Six particles with a Gaussian well: the lowest level of each permutation symmetry

Six particles of equal mass move in the three-dimensional continuum at zero total momentum, with H = Σpᵢ²/2m + Σv(rᵢⱼ) over 15 pairs and v(r) = −20 exp(−r²). Units are ħ = m = 1. Functions of their positions are sorted by Young diagrams, from the symmetric [6] to the antisymmetric [1,1,1,1,1,1]. Bound the bottom E of the spectrum for each diagram. Which orderings follow?

Bounds and ranges are rounded outwards (lower ends down, upper ends up). Gaps come from the printed numbers.

Pairs. At zero total momentum H is the sum over pairs of ap² + v with a = 2/6 (Hall–Post), so an even pair is above that operator's lowest even level, and an odd pair above its lowest odd one (0 if there is none). These are at least −12.90 and −8.64. On average, even pairs outnumber odd ones by the diagram's content, Σ(column − row).
Stars. H is also half the sum, over each choice of a central particle, of the others moving independently around it in ap² + v with a = 1/5 (Lévy-Leblond). They must fill its levels as if each column of the diagram were one kind of fermion. Let Fₙ be the sum of the lowest n states; labels such as 1p count the levels within a partial wave. A column of length n then contributes [(6 − n)Fₙ + nFₙ₋₁]/2. The lowest states are at or above −14.39 (1s), −10.92 (1p ×3) and −8.00 (2s).
diagram | content | even, odd pairs | pairs: E ≥
[6] | 15 | 15, 0 | −193.5
[5,1] | 9 | 12, 3 | −180.8
[4,2] | 5 | 10, 5 | −172.2
[4,1,1] | 3 | 9, 6 | −168.0
[3,3] | 3 | 9, 6 | −168.0
[3,2,1] | 0 | 7.5, 7.5 | −161.6
[3,1,1,1] | −3 | 6, 9 | −155.2
[2,2,2] | −3 | 6, 9 | −155.2
[2,2,1,1] | −5 | 5, 10 | −150.9
[2,1,1,1,1] | −9 | 3, 12 | −142.4
[1,1,1,1,1,1] | −15 | 0, 15 | −129.6
Stars beat pairs for none of these; for [1,1,1,1,1,1] they give 3 F₅ ≥ −165.5.

Upper bounds come from one determinant for each column, a product that has exactly that symmetry because the columns fill nested sets of oscillator orbitals, the lowest being exp(−r²/2s), filled in the order x, y, z, xx, xy, xz, yy, …. With Q quanta, their internal kinetic energy is (Q + 7.5)/2s, and their potential energy is a sum of Talmi integrals Iₖ, the means of v in the densities r²ᵏ exp(−r²/2s). As v is concave in r², any tangent α + λr² lies above it, and that solvable problem bounds E from the same side (envelope theory). The gap to the best lower bound is relative to the size of the lower bound.
diagram | Q | ⟨V⟩ | s | E ≤ | envelope: E ≤ | gap
[6] | 0 | 15I₀ | 0.0772 | −193.2 | −189.6 | 0.16%
[5,1] | 1 | 12I₀ + 3I₁ | 0.0792 | −180.3 | −175.8 | 0.28%
[4,2] | 2 | (39/4)I₀ + (9/2)I₁ + (3/4)I₂ | 0.0812 | −167.7 | −162.2 | 2.6%
[4,1,1] | 2 | 9I₀ + 6I₁ | 0.0809 | −167.5 | −162.2 | 0.30%
[3,3] | 3 | (33/4)I₀ + (9/2)I₁ + (9/4)I₂ | 0.0833 | −155.3 | −148.9 | 7.6%
[3,2,1] | 3 | 7I₀ + 7I₁ + I₂ | 0.0828 | −154.9 | −148.9 | 4.1%
[3,1,1,1] | 3 | 6I₀ + 9I₁ | 0.0824 | −154.6 | −148.9 | 0.39%
[2,2,2] | 4 | 5I₀ + 8I₁ + 2I₂ | 0.0845 | −142.5 | −135.8 | 8.2%
[2,2,1,1] | 4 | (17/4)I₀ + (19/2)I₁ + (5/4)I₂ | 0.0842 | −142.2 | −135.8 | 5.8%
[2,1,1,1,1] | 5 | (23/8)I₀ + (95/8)I₁ − (19/8)I₂ + (21/8)I₃ | 0.0869 | −130.8 | −122.9 | 8.1%
[1,1,1,1,1,1] | 7 | (29/2)I₁ − 5I₂ + (11/2)I₃ | 0.0912 | −107.3 | −98.0 | 17%

What follows. The bounds order 46 of the 55 pairs of diagrams, through chains of these steps: [6] is below [5,1]; [5,1] is below [4,2], [4,1,1] and [3,3]; [4,2] and [4,1,1] are below [3,2,1], [3,1,1,1] and [2,2,2]; [3,3] is below [3,1,1,1] and [2,2,2]; [3,2,1] and [3,1,1,1] are below [2,2,1,1] and [2,1,1,1,1]; [2,2,2] is below [2,1,1,1,1]; and more. The step from [6] to [5,1] costs between 12.40 and 13.20.